Handy–Bessis bounds for a superconducting island with Josephson energy 8 cos φ + 5 sin φ + cos 3φ

A superconducting island has H = 4n² + V in units of its charging energy e²/2C, with V = 8 cos φ + 5 sin φ + cos 3φ. The phase φ has period 2π, and n = −i d/dφ counts Cooper pairs, with no cut-off. V has a local minimum of −9.74 at φ ≈ −2.84; a local maximum of 9.74 at φ ≈ 0.304. Bound the lowest level, E₀.

Bounds, including derived ones, are rounded outwards (lower ones down, upper ones up). Widths come from the printed numbers.

The lowest state has no node, so cₜ = ∫ψ cos tφ dφ and sₜ = ∫ψ sin tφ dφ are the moments of a positive measure. For a test function h, (H − E)h = R with
  R = −4h″ + (8 cos φ + 5 sin φ + cos 3φ − E)h.
At E = E₀, ∫Rψ dφ = 0. Taking h = cos tφ and sin tφ gives
  0.5cₜ₊₃ + 4cₜ₊₁ + [4t² − E]cₜ + 4cₜ₋₁ + 0.5cₜ₋₃ + 2.5sₜ₊₁ − 2.5sₜ₋₁ = 0
  −2.5cₜ₊₁ + 2.5cₜ₋₁ + 0.5sₜ₊₃ + 4sₜ₊₁ + [4t² − E]sₜ + 4sₜ₋₁ + 0.5sₜ₋₃ = 0
With c₀ = 1, in terms of E, c₁, s₁, c₂, s₂ and s₃,
  c₃ = E − 8c₁ − 5s₁
  s₄ = −5 − 8s₁ + 2Es₁ + 5c₂ − 7s₂
  c₄ = −8 − 8c₁ + 2Ec₁ − 9c₂ − 5s₂
  s₅ = 5E − 45c₁ − 32s₁ − 32s₂ + 2Es₂ − 8s₃
  c₅ = −8E + 55c₁ + 45s₁ − 32c₂ + 2Ec₂ − 5s₃

Their Toeplitz matrix must be positive. Where that fails, some h has R > 0, which the integral above forbids at E₀. At E = −5.9,
  h = 33 − 26 cos φ − 17 sin φ + 4 cos 2φ + 6 sin 2φ − cos 3φ − sin 3φ
  h″ = 26 cos φ + 17 sin φ − 16 cos 2φ − 24 sin 2φ + 9 cos 3φ + 9 sin 3φ
  R = 47.7 + 39.6 cos φ + 7.7 sin φ + 6.6 cos 2φ + 5.4 sin 2φ − 7.9 cos 3φ − 7.9 sin 3φ − 14.5 cos 4φ − 15 sin 4φ + 2 cos 5φ + 3 sin 5φ − 0.5 cos 6φ − 0.5 sin 6φ
R is positive, with minimum 1.2 at φ ≈ −2.98. As h > 0 too, the local energy E + R/h exceeds E, and E₀ > −5.9 (Barta).
At E = −4.8,
  h = −32 + 36 cos φ + 20 sin φ − 5 cos 2φ − 8 sin 2φ + cos 3φ + sin 3φ
  h″ = −36 cos φ − 20 sin φ + 20 cos 2φ + 32 sin 2φ − 9 cos 3φ − 9 sin 3φ
  R = 40.9 + 18.3 cos φ + 0.5 sin φ + 14.5 cos 2φ − 4.9 sin 2φ + 8.8 cos 3φ − 3.7 sin 3φ + 19.5 cos 4φ + 16.5 sin 4φ − 2.5 cos 5φ − 4 sin 5φ + 0.5 cos 6φ + 0.5 sin 6φ
R is positive, with minimum 0.74 at φ ≈ −2.19. Here h changes sign at φ ≈ 0 and 0.709. Kept only where h < 0, so that hR < 0, the test function is a trial state of energy below E, so E₀ < −4.8.
The table has the best bounds found as more moments are used, each with an exactly checked h. Diagonalization guides the search for E. The interval's width is relative to the first excitation energy, E₁ − E₀ ≈ 7.61.

moments up to | matrix size | E₀ | width | seconds
harmonic 4 | 5 | [−8.0, 0.1] | 1.1 | 0.03
harmonic 6 | 7 | [−5.72, −4.97] | 0.099 | 0.04
harmonic 8 | 9 | [−5.385, −5.359] | 0.0034 | 0.04
harmonic 10 | 11 | [−5.37253, −5.37171] | 1.1×10⁻⁴ | 0.08
harmonic 12 | 13 | [−5.372123, −5.372109] | 1.8×10⁻⁶ | 0.1
harmonic 14 | 15 | [−5.37211630, −5.37211614] | 2.1×10⁻⁸ | 0.2

E₀ is concave in the coefficient of sin φ in V, with slope ⟨sin φ⟩. The same method gives E₀ ≥ −5.2617786 at 4.7 and E₀ ≥ −5.488029 at 5.3. The chords to E₀ ≤ −5.37211614 at 5 put ⟨sin φ⟩ in [−0.387, −0.367], and diagonalization gives −0.377.

Perturbation theory about the free island multiplies its lowest state by 1 + h₁ + h₂ + …, with
  h₁ = (−72 cos φ − 45 sin φ − cos 3φ)/36
  h₂ = (7758 cos 2φ + 12060 sin 2φ + 360 cos 4φ + 225 sin 4φ + 2 cos 6φ)/20736
Its energy term vanishes at orders 3 and 5. Its partial sums, of the terms as rounded, compare with the best bounds on E₀ as follows.

order | energy term | sum | (sum − nearer bound)/(E₁ − E₀)
0 and 1 | 0 | 0 | 0.71
2 | −401/36 ≈ −11.14 | −11.14 | −0.76
4 | ≈ 27.15 | 16.01 | 2.8
6 | ≈ −139.28 | −123.27 | −15

Let E* be the lowest level for V = 4 cos φ + 5 sin φ + cos 3φ. With test functions h,
  R = −4h″ + (4 cos φ + 5 sin φ + cos 3φ − E)h
  0.5cₜ₊₃ + 2cₜ₊₁ + [4t² − E]cₜ + 2cₜ₋₁ + 0.5cₜ₋₃ + 2.5sₜ₊₁ − 2.5sₜ₋₁ = 0
  −2.5cₜ₊₁ + 2.5cₜ₋₁ + 0.5sₜ₊₃ + 2sₜ₊₁ + [4t² − E]sₜ + 2sₜ₋₁ + 0.5sₜ₋₃ = 0
  c₃ = E − 4c₁ − 5s₁
  s₄ = −5 − 8s₁ + 2Es₁ + 5c₂ − 3s₂
  c₄ = −4 − 8c₁ + 2Ec₁ − 5c₂ − 5s₂
At E = −3.5,
  h = 42 − 24 cos φ − 27 sin φ + 5 sin 2φ − cos 3φ
  h″ = 24 cos φ + 27 sin φ − 20 sin 2φ + 9 cos 3φ
  R = 31 + 0.5 cos φ + 15 sin φ + 5.5 cos 2φ − 0.5 sin 2φ − 10 cos 3φ + 10 sin 3φ − 14 cos 4φ − 16 sin 4φ + 2.5 sin 5φ − 0.5 cos 6φ
R is positive, with minimum 2.3 at φ ≈ −1.44. Also h > 0, so E* > −3.5.
At E = −2.6,
  h = −62 + 40 cos φ + 54 sin φ − 10 sin 2φ + cos 3φ
  h″ = −40 cos φ − 54 sin φ + 40 sin 2φ − 9 cos 3φ
  R = 54.3 − 9 cos φ + 31.4 sin φ − 33 cos 2φ − 7.5 sin 2φ + 1.6 cos 3φ − 20 sin 3φ + 22 cos 4φ + 29.5 sin 4φ − 5 sin 5φ + 0.5 cos 6φ
R is positive, with minimum 2.7 at φ ≈ −2.11. Here h < 0, so the local energy E + R/h is below E, and E* < −2.6.
Moments up to harmonic 14 put E* in [−3.07785729, −3.07785723], and E* − E₀ in [2.29425885, 2.29425907].